A strict-correlation bound on the ground state of three electrons hopping on 7 sites of a honeycomb lattice

A finite lattice model has three spin-polarized electrons, at most one per site. Along two unit vectors at 60°, the sites are A (3,0), B (4,0), C (1,1), D (2,1), E (0,2), F (2,2), G (3,2):

      A B
   C D
  E   F G

The Coulomb pair energy 120/r is rounded to w = 120, 69, 60, 45, 40, 35 at squared distances r² = 1, 3, 4, 7, 9, 12. An attraction −w to each of C and F (−170 on the site itself) gives the rounded site energies v = A −138, B −105, C −239, D −240, E −180, F −239, G −165. With n_i counting the particles on site i, the Hamiltonian is Ĥ = T + Σ v_i n_i + W, where W is the total repulsion and T hops with amplitude −t = −20 along the bonds AB, AD, CD, CE, DF, FG. E₀ is its lowest eigenvalue.

Bounds are rounded outwards (lower ones down, upper ones up). Gaps come from the printed numbers.

The pair energies are
    B  C   D   E   F   G
A 120 69 120  45  69  60
B     45  69  35  60  69
C        120 120  69  45
D             69 120  69
E                 60  40
F                    120

Upper bounds. Without hopping, a best configuration (list of occupied sites) is CDG, with repulsion 120 + 45 + 69 = 234 and site energy −644, so E₀ ≤ −410. A trial vector from diagonalizing 35 states gives E₀ ≤ −469.29, with ⟨n⟩ = A 0.28, B 0.08, C 0.61, D 0.58, E 0.43, F 0.65, G 0.38 (rounding makes them total 3.01). Gaps are relative to the 59.29 that hopping gains.

Lower bounds. For any potential u, Ĥ = (T + Σ (v_i + u_i) n_i) + (W − Σ u_i n_i). The first part describes free fermions, and is at least the sum of its lowest filled levels, which are rounded down here. The second is classical, and is at least its minimum over the 35 configurations.
1. Take u = 0. The filled levels sum to −271.35 − 244.61 − 218.25 = −734.21. The classical minimum is 144, at BEG. So E₀ ≥ −590.21 (gap 204%).
2. Take u = −v, which leaves bare hopping. The filled levels sum to −40.00 − 20.00 − 20.00 = −80.00. The classical minimum is 234 − 644 = −410, at CDG (tied with DEF). So E₀ ≥ −490.00 (gap 35%).
3. Take the mean field of the trial occupations, Σ_{j≠i} w_ij ⟨n_j⟩, rounded and shifted: u = (27, 0, 25, 65, 2, 26, 4). The filled levels sum to −234.23 − 221.27 − 176.69 = −632.19. The classical minimum is 173 − 67 = 106, at BDE. So E₀ ≥ −526.19 (gap 96%).
4. Maximize over u, which is Kohn–Sham theory with the strictly correlated functional, and round: u = (33, 0, 107, 123, 55, 107, 40). The filled levels sum to −163.26 − 148.81 − 132.54 = −444.61. The classical minimum is 207 − 247 = −40, at ACF (tied with BCF and DEG). So E₀ ≥ −484.61 (gap 26%).

Before u is rounded, mixtures of the free ground states and of the classical minima share one density, A 0.39, B 0.19, C 0.58, D 0.42, E 0.42, F 0.58, G 0.42 (uncertified). The determinant of the filled levels is itself a trial state, with energy at most −461.2. The gap of 15.32 has two sources: the trial vector lies 4.51 above step 4's sum of levels and 10.81 above its classical minimum. Eight of the vector's likeliest configurations are
configuration | repulsion W | Σu | W − Σu above its minimum | probability
DEF | 69 + 120 + 60 = 249 | 285 | 4 | 0.154
ACF | 69 + 69 + 69 = 207 | 247 | 0 | 0.150
CDF | 120 + 69 + 120 = 309 | 337 | 12 | 0.145
CDG | 120 + 45 + 69 = 234 | 270 | 4 | 0.137
DEG | 69 + 69 + 40 = 178 | 218 | 0 | 0.126
AEF | 45 + 69 + 60 = 174 | 195 | 19 | 0.061
BCF | 45 + 60 + 69 = 174 | 214 | 0 | 0.051
ACG | 69 + 60 + 45 = 174 | 180 | 34 | 0.039

Changing the hopping, with u optimized anew and each gap relative to that hopping's gain:
t | E₀ ≥, with u = 0 | E₀ ≥, best u | E₀ ≤ | gap
2 | −574.2 | −416.50 | −414.15 | 57%
8 | −576.6 | −438.74 | −430.75 | 39%
20 | −590.3 | −484.61 | −469.29 | 26%
80 | −768.4 | −714.41 | −694.14 | 7.1%
200 | −1232.1 | −1185.44 | −1168.70 | 2.2%